Temple–Kato bounds from the top down for a quadratic-plus-quartic potential in five dimensions

(a) A particle in five dimensions has H = −∇² + V with V = r⁴/5 + r² (ħ²/2m = 1). E₀ < E₁ < … are its levels among radial states. Starting from a crude lower bound on E₂, enclose E₁ and then E₀.
(b) As in (a), with V = 2r⁴ + r².

Bounds are rounded outwards (lower ones down, upper ones up), and energy variances are rounded up. Gaps and percentages come from the rounded numbers as printed.

(a) Here ∇²ψ = ψ″ + 4ψ′/r, with weight r⁴.

The harmonic potential V₀ = 9r²/4 has levels eₙ = (3/2)(4n + 5). Since
  V − V₀ + 2 = r⁴/5 − 5r²/4 + 2 = (1/5)(r² − 25/8)² + 3/64 ≥ 0
min–max gives E₂ ≥ 39/2 − 2 = 35/2.

Write η for a state's mean energy and σ² for its variance. For χ = (r² − 5/3)φ with φ = e^(−3r²/4), (H − 12)χ = (r⁶/5 − 19r⁴/12 + 43r²/12 − 5/2)φ. Averaging over the normalized φ², ⟨rⁿ⁺²⟩/⟨rⁿ⟩ = (n + 5)/3, so ⟨r²⟩ = 5/3, ⟨r⁴⟩ = 35/9, ⟨r⁶⟩ = 35/3, ⟨r⁸⟩ = 385/9, ⟨r¹⁰⟩ = 5005/27 and ⟨r¹²⟩ = 25025/27. Then
  ‖χ‖² = ⟨r⁴ − 10r²/3 + 25/9⟩ = 35/9 − 50/9 + 25/9 = 10/9
  (χ, (H − 12)χ) = ⟨r⁸/5 − 23r⁶/12 + 56r⁴/9 − 305r²/36 + 25/6⟩ = 77/9 − 805/36 + 1960/81 − 1525/108 + 25/6 = 71/162
  ‖(H − 12)χ‖² = ⟨r¹²/25 − 19r¹⁰/30 + 2837r⁸/720 − 889r⁶/72 + 2989r⁴/144 − 215r²/12 + 25/4⟩ = 1001/27 − 19019/162 + 218449/1296 − 31115/216 + 104615/1296 − 1075/36 + 25/4 = 835/648
so η₁ = 12 + (71/162)/(10/9) = 2231/180 and σ₁² = (835/648)/(10/9) − (71/180)² < 1.01. As (H − E₁)(H − 35/2) ≥ 0, E₁ ≥ 2231/180 − 1.01/(35/2 − 2231/180) > 12.196.

Now E₁ ≥ 12 serves in Temple's inequality for the lowest level. For ψ = φ = e^(−7r²/10), (H − 7)ψ = (r⁴/5 − 24r²/25)φ. Averaging over the normalized φ², ⟨rⁿ⁺²⟩/⟨rⁿ⟩ = 5(n + 5)/14, so ⟨r²⟩ = 25/14, ⟨r⁴⟩ = 125/28, ⟨r⁶⟩ = 5625/392 and ⟨r⁸⟩ = 309375/5488. Then
  (ψ, (H − 7)ψ) = ⟨r⁴/5 − 24r²/25⟩ = 25/28 − 12/7 = −23/28
  ‖(H − 7)ψ‖² = ⟨r⁸/25 − 48r⁶/125 + 576r⁴/625⟩ = 12375/5488 − 270/49 + 144/35 = 23571/27440
so η = 7 − 23/28 = 173/28 and σ² = 23571/27440 − (23/28)² = 316/1715. Thus E₀ ≥ 173/28 − (316/1715)/(12 − 173/28) > 6.146.

Since E₀ ≤ 173/28, also (H − 173/28)(H − E₁) ≥ 0, and χ gives Kato's E₁ ≤ 2231/180 + 1.01/(2231/180 − 173/28) < 12.557.

So 6.146 ≤ E₀ ≤ 6.179, a gap of 0.54% of the zero-point energy. Numerically (uncertified) E₀ ≈ 6.1651. On the same scale the lower bound misses it by 0.31%, and the upper by 0.23%. The interval 12.196 ≤ E₁ ≤ 12.557, around the numerical 12.3523, is 5.8% of the numerical spacing.

(b) The harmonic potential V₀ = 9r² has levels eₙ = 3(4n + 5). Since
  V − V₀ + 8 = 2r⁴ − 8r² + 8 = 2(r² − 2)² ≥ 0
min–max gives E₂ ≥ 39 − 8 = 31.

For χ = (r² − 1)φ with φ = e^(−3r²/2), (H − 22)χ = (2r⁶ − 10r⁴ + 13r² − 3)φ. Averaging over the normalized φ², ⟨rⁿ⁺²⟩/⟨rⁿ⟩ = (n + 5)/6, so ⟨r²⟩ = 5/6, ⟨r⁴⟩ = 35/36, ⟨r⁶⟩ = 35/24, ⟨r⁸⟩ = 385/144, ⟨r¹⁰⟩ = 5005/864 and ⟨r¹²⟩ = 25025/1728. Then
  ‖χ‖² = ⟨r⁴ − 2r² + 1⟩ = 35/36 − 5/3 + 1 = 11/36
  (χ, (H − 22)χ) = ⟨2r⁸ − 12r⁶ + 23r⁴ − 16r² + 3⟩ = 385/72 − 35/2 + 805/36 − 40/3 + 3 = −1/8
  ‖(H − 22)χ‖² = ⟨4r¹² − 40r¹⁰ + 152r⁸ − 272r⁶ + 229r⁴ − 78r² + 9⟩ = 25025/432 − 25025/108 + 7315/18 − 1190/3 + 8015/36 − 65 + 9 = 371/144
so η₁ = 22 + (−1/8)/(11/36) = 475/22 and σ₁² = (371/144)/(11/36) − (9/22)² = 1000/121. As (H − E₁)(H − 31) ≥ 0, E₁ ≥ 475/22 − (1000/121)/(31 − 475/22) = 8575/414 > 20.712.

Now E₁ ≥ 41/2 serves in Temple's inequality for the lowest level. For ψ = φ = e^(−5r²/4), (H − 25/2)ψ = (2r⁴ − 21r²/4)φ. Averaging over the normalized φ², ⟨rⁿ⁺²⟩/⟨rⁿ⟩ = (n + 5)/5, so ⟨r²⟩ = 1, ⟨r⁴⟩ = 7/5, ⟨r⁶⟩ = 63/25 and ⟨r⁸⟩ = 693/125. Then
  (ψ, (H − 25/2)ψ) = ⟨2r⁴ − 21r²/4⟩ = 14/5 − 21/4 = −49/20
  ‖(H − 25/2)ψ‖² = ⟨4r⁸ − 21r⁶ + 441r⁴/16⟩ = 2772/125 − 1323/25 + 3087/80 = 15687/2000
so η = 25/2 − 49/20 = 201/20 and σ² = 15687/2000 − (49/20)² = 1841/1000. Thus E₀ ≥ 201/20 − (1841/1000)/(41/2 − 201/20) > 9.873.

Since E₀ ≤ 201/20, also (H − 201/20)(H − E₁) ≥ 0, and χ gives Kato's E₁ ≤ 475/22 + (1000/121)/(475/22 − 201/20) = 113275/5078 < 22.308.

So 9.873 ≤ E₀ ≤ 10.050, a gap of 1.8% of the zero-point energy. Numerically (uncertified) E₀ ≈ 9.9829. On the same scale the lower bound misses it by 1.1%, and the upper by 0.67%. The interval 20.712 ≤ E₁ ≤ 22.308, around the numerical 21.6663, is 14% of the numerical spacing. Note that η₁ ≈ 21.5909 lies below E₁, so it is no upper bound.